XY triangular-lattice fragment of six spins with a staggered mode

With Pauli matrices X, Y, Z, and no cut-off on the quanta, whose energy is the unit,
H = h + a†a + gV(a + a†), g = 0.4,
h = 0.25(X₁X₂ + Y₁Y₂ + X₂X₃ + Y₂Y₃ + X₃X₄ + Y₃Y₄ + X₄X₅ + Y₄Y₅ + X₄X₆ + Y₄Y₆ + X₅X₆ + Y₅Y₆),
V = Z₁ − Z₂ + Z₃ − Z₄ + Z₅ + Z₆.
Enclose the lowest energy E.

Bounds are rounded outwards (lower ones down, upper ones up). Gaps come from the printed numbers.

h has the lowest level −1.618. With |A|² = A†A, dropping |a + gV|² leaves h − 0.16V² ≥ −5.993, where
V² = 6 − 2(Z₁Z₂ − Z₁Z₃ + Z₁Z₄ − Z₁Z₅ − Z₁Z₆ + Z₂Z₃ − Z₂Z₄ + Z₂Z₅ + Z₂Z₆ + Z₃Z₄ − Z₃Z₅ − Z₃Z₆ + Z₄Z₅ + Z₄Z₆ − Z₅Z₆).
The bound ignores the commutators
C = [h, V] = i(X₁Y₂ − Y₁X₂ − X₂Y₃ + Y₂X₃ + X₃Y₄ − Y₃X₄ − X₄Y₅ + Y₄X₅ − X₄Y₆ + Y₄X₆),
D = [V, C] = −4(X₁X₂ + Y₁Y₂ + X₂X₃ + Y₂Y₃ + X₃X₄ + Y₃Y₄ + X₄X₅ + Y₄Y₅ + X₄X₆ + Y₄Y₆),
C†C = 10 − 2(Z₁Z₂ − X₁X₃ − Y₁Y₃ + Z₂Z₃ − X₂X₄ − Y₂Y₄ + Z₃Z₄ − X₃X₅ − Y₃Y₅ − X₃X₆ − Y₃Y₆ + Z₄Z₅ + Z₄Z₆ − X₅X₆ − Y₅Y₆) + 2(X₁Y₂X₃Y₄ − X₁Y₂Y₃X₄ − Y₁X₂X₃Y₄ + Y₁X₂Y₃X₄ − X₁Y₂X₄Y₅ + X₁Y₂Y₄X₅ + Y₁X₂X₄Y₅ − Y₁X₂Y₄X₅ − X₁Y₂X₄Y₆ + X₁Y₂Y₄X₆ + Y₁X₂X₄Y₆ − Y₁X₂Y₄X₆ + X₂Y₃X₄Y₅ − X₂Y₃Y₄X₅ − Y₂X₃X₄Y₅ + Y₂X₃Y₄X₅ + X₂Y₃X₄Y₆ − X₂Y₃Y₄X₆ − Y₂X₃X₄Y₆ + Y₂X₃Y₄X₆).

Eigenstates have ⟨[H, Va]⟩ = ⟨(C − V)a − gV²⟩ = 0. Adding cg times this and its adjoint turns the square into |a + g(1 − c)V − gcC|², and leaves h − g²[(1 + c²)V² − c(1 − c)D + c²C†C]. Its lowest level, a lower bound on E for any c, is at least −5.974 at c = 0.02, −5.968 at 0.03, −5.962 at 0.05, −5.987 at 0.1 and −6.066 at 0.15 (near the best of eleven values tried, 20 ms in all). For c = 0.05 the operator is
h − 0.1604V² + 0.0076D − 0.0004C†C = −0.9664 + 0.2196(X₁X₂ + Y₁Y₂ + X₂X₃ + Y₂Y₃ + X₃X₄ + Y₃Y₄ + X₄X₅ + Y₄Y₅ + X₄X₆ + Y₄Y₆) + 0.3216(Z₁Z₂ + Z₂Z₃ + Z₃Z₄ + Z₄Z₅ + Z₄Z₆) − 0.0008(X₁X₃ + Y₁Y₃ + X₂X₄ + Y₂Y₄ + X₃X₅ + Y₃Y₅ + X₃X₆ + Y₃Y₆) − 0.3208(Z₁Z₃ − Z₁Z₄ + Z₁Z₅ + Z₁Z₆ + Z₂Z₄ − Z₂Z₅ − Z₂Z₆ + Z₃Z₅ + Z₃Z₆ + Z₅Z₆) + 0.2492(X₅X₆ + Y₅Y₆) − 0.0008(X₁Y₂X₃Y₄ − X₁Y₂Y₃X₄ − Y₁X₂X₃Y₄ + Y₁X₂Y₃X₄ − X₁Y₂X₄Y₅ + X₁Y₂Y₄X₅ + Y₁X₂X₄Y₅ − Y₁X₂Y₄X₅ − X₁Y₂X₄Y₆ + X₁Y₂Y₄X₆ + Y₁X₂X₄Y₆ − Y₁X₂Y₄X₆ + X₂Y₃X₄Y₅ − X₂Y₃Y₄X₅ − Y₂X₃X₄Y₅ + Y₂X₃Y₄X₅ + X₂Y₃X₄Y₆ − X₂Y₃Y₄X₆ − Y₂X₃X₄Y₆ + Y₂X₃Y₄X₆).

The adiabatic bound works with the coordinate q = (a + a†)/2 instead. The zero-point energy of an oscillator of frequency κ gives a†a ≥ (1 − κ²)q² − (1 − κ)/2, and what is left can be minimized at each q. The lowest level of h + 0.8qV is concave in q, so it lies above its chords, and its slope is at most 4.8 in size. At q = 0, ±0.4, …, ±2.8 it is at least −1.619, −2.598, −4.259, −6.058, −7.91, −9.787, −11.677, −13.576. With κ = 0.05 the worst piece is −0.337 − 4.725q + 0.9975q² − 0.475, at q ≈ 2.368, so E ≥ −6.408. A finer and wider grid gives −6.408 at κ = 0.05, and a coherent state at q = 2.4 gives E ≤ −5.916.

Ritz gives −2.562 with 1 quantum, −3.518 with 2, −4.715 with 4, −5.687 with 8 and −5.92357 with 16. From below, E ≥ x if every 64×64 pivot Fₙ = h + n − x − (n + 1)g²VFₙ₊₁⁻¹V is positive, where a completed square shows Fₙ ≥ n/2 for large n. With that and Ritz at 43 quanta, E is in [−5.9242056, −5.9242055] (0.2 s). Relative to the shift from h's level (≈ 4.31) the gaps are 1.6% (square), 0.88% (commutator) and 11% (adiabatic).

uncertified means | h | V² | D | C†C
lowest level at c = 0 | −0.45 | 34.63 | 7.37 | 19.42
at c = 0.05 | −0.40 | 34.94 | 6.49 | 19.59
Ritz state, with ⟨a†a⟩ ≈ 5.6 | −0.32 | 35.29 | 5.22 | 20.00

As g varies, with the lower bounds on the left:
g | square | commutator (c) | adiabatic (κ) | E | coherent state
0.1 | −1.701 | −1.680 (0.25) | −1.750 (0.75) | [−1.661, −1.660] | −1.618
0.2 | −2.163 | −2.106 (0.15) | −2.433 (0.2) | [−2.039, −2.038] | −1.989
0.3 | −3.634 | −3.588 (0.1) | −3.993 (0.1) | [−3.530, −3.529] | −3.511
0.4 | −5.993 | −5.962 (0.05) | −6.408 (0.05) | [−5.925, −5.924] | −5.916
0.6 | −13.067 | −13.052 (0.02) | −13.532 (0) | [−13.033, −13.032] | −13.023
0.8 | −23.101 | −23.093 (0.01) | −23.581 (0) | [−23.081, −23.080] | −23.078